Frustrating spins 3/2 and 7/2 on an offset stack of two triangles

Sites 1, 3, 4, 6 have spin s = 7/2; sites 2, 5 have spin s = 3/2. H = Σ J Sᵢ·Sⱼ over 9 bonds:
J = 1 on 1–2, 2–3, 2–4, 3–5, 4–5, 5–6
J = x on 1–3, 3–4, 4–6
As x rises from 0, bound the first point x* at which the ground state's total spin changes.

Bounds are rounded outwards (lower ones down, upper ones up), and the intercepts and slopes of the states' lines are rounded up. Percentages come from the printed bounds.

Write H = A + xB. For x ≤ 0, Lieb–Mattis applies to the sublattices {1,3,4,6} and {2,5}, of spins 4×7/2 = 14 and 2×3/2 = 3, so S = 11. Let E be the lowest energy with S = 11, and F that of the other 17 sectors. Certified diagonalization (0.6 s) gives, at x = 0:
S | multiplets | energy ≥ | slope ⟨B⟩ ≤
7 | 536 | −30.023 | 22.029
8 | 448 | −31.184 | 25.654
9 | 352 | −32.300 | 29.269
10 | 260 | −33.374 | 32.879
11 | 180 | −34.413 | 36.488
12 | 116 | −25.429 | 36.429
13 | 68 | −15.673 | 36.391
14 | 35 | −5.119 | 36.393
The 10 sectors left out have energy ≥ −28.808.

Split B into solvable pieces, with S(…) summing spins:
  0.5 S₃·S(1,4) ≥ −0.5×(7/2)×(7 + 1) = −14; likewise S₄·S(3,6)
  0.5 S₁·S₃ ≥ −0.5×(7/2)×(7/2 + 1) = −7.875; likewise S₄·S₆
Pairs in several pieces get their full J: 2×0.5 = 1 on 1–3, 3–4 (and pairs equivalent by symmetry). So B ≥ −2×14 − 2×7.875 = −43.75. By Weyl, F ≥ −33.374 − 43.75x while E's state at x = 0 gives E ≤ −34.412 + 36.488x, so x* ≥ 1.038/80.238 ≥ 0.0129.

E and F are concave, so they lie above their chords and below their states' lines ⟨A⟩ + x⟨B⟩. The spin holds while one of E's lines is under F's chords, and has changed once one of F's lines is under E's chords. A coarse scan first finds the spin changed at x = 0.5, so start there.
x = 0.5: E ≥ −16.235 with line −34.303 + 36.14x, and F ≥ −34.54 (S = 0) with line −14.626 − 39.825x.
  −34.412 + 36.488x minus F's chord is −1.038 at 0 and 18.372 at 0.5, so x* ≥ 0.5×1.038/19.41 ≥ 0.026.
  −14.626 − 39.825x minus E's chord is 19.787 at 0 and −18.3035 at 0.5, so x* ≤ 0.5×19.787/38.0905 ≤ 0.26.
x = 0.1: E ≥ −30.766 with line −34.41 + 36.452x, and F ≥ −30.181 (S = 10) with line −33.247 + 30.677x.
  [0, 0.1] is safe: at worst, at 0.1, −30.764 < −30.181.
  −34.41 + 36.452x minus F's chord is −0.5838 at 0.1 and 18.356 at 0.5, so x* ≥ 0.1 + 0.4×0.5838/18.9398 ≥ 0.112.
  −33.247 + 30.677x minus E's chord is 0.5867 at 0.1 and −1.6735 at 0.5, so x* ≤ 0.1 + 0.4×0.5867/2.2602 ≤ 0.204.
x = 0.25: E ≥ −25.304 with line −34.397 + 36.377x, and F ≥ −27.105 (S = 6) with line −25.895 − 4.834x.
  −34.41 + 36.452x minus F's chord is −0.5838 at 0.1 and 1.808 at 0.25, so x* ≥ 0.1 + 0.15×0.5838/2.3918 ≥ 0.136.
  −33.247 + 30.677x minus E's chord is 0.5867 at 0.1 and −0.27375 at 0.25, so x* ≤ 0.1 + 0.15×0.5867/0.86045 ≤ 0.203.
x = 0.15: E ≥ −28.944 with line −34.407 + 36.43x, and F ≥ −28.689 (S = 10) with line −33.032 + 28.96x.
  [0.1, 0.15] is safe: at worst, at 0.15, −28.942 < −28.689.
  −34.407 + 36.43x minus F's chord is −0.2535 at 0.15 and 1.8055 at 0.25, so x* ≥ 0.15 + 0.1×0.2535/2.059 ≥ 0.162.
  −33.032 + 28.96x minus E's chord is 0.256 at 0.15 and −0.488 at 0.25, so x* ≤ 0.15 + 0.1×0.256/0.744 ≤ 0.185.
x = 0.2: E ≥ −27.1227 with line −34.4036 + 36.405x, and F ≥ −27.3444 (S = 9) with line −31.1806 + 19.1815x.
  −34.4036 + 36.405x minus F's chord is −0.25385 at 0.15 and 0.2218 at 0.2, so x* ≥ 0.15 + 0.05×0.25385/0.47565 ≥ 0.1766.
  −33.032 + 28.96x minus E's chord is 0.256 at 0.15 and −0.1173 at 0.2, so x* ≤ 0.15 + 0.05×0.256/0.3733 ≤ 0.1843.
x = 0.18: E ≥ −27.8509 with line −34.4055 + 36.4152x, and F ≥ −27.8352 (S = 10) with line −32.8667 + 27.9531x.
  [0.15, 0.18] is safe: at worst, at 0.18, −27.850 < −27.836.
  −34.4055 + 36.4152x minus F's chord is −0.015564 at 0.18 and 0.22194 at 0.2, so x* ≥ 0.18 + 0.02×0.015564/0.237504 ≥ 0.1813.
  −32.8667 + 27.9531x minus E's chord is 0.015758 at 0.18 and −0.15338 at 0.2, so x* ≤ 0.18 + 0.02×0.015758/0.169138 ≤ 0.1819.
x = 0.182: E ≥ −27.778 with line −34.4053 + 36.4142x, and F ≥ −27.7794 (S = 10) with line −32.8553 + 27.8905x.
  −34.4055 + 36.4152x minus F's chord is −0.015564 at 0.18 and 0.0014664 at 0.182, so x* ≥ 0.18 + 0.002×0.015564/0.0170304 ≥ 0.1818.

So 0.1818 ≤ x* ≤ 0.1819. The width is 0.055% of the lower end, and Weyl's bound reached 7.1% of that end. To first order in x, S = 10 would cross at (−33.374 + 34.413)/(36.488 − 32.879) ≈ 0.288. Classical spins start to cant near 0.181. Further diagonalization finds a ground state with S = 10 at x = 0.183; S = 0 at x = 0.5, 1, 1.5, 2, 3, 5 and 10.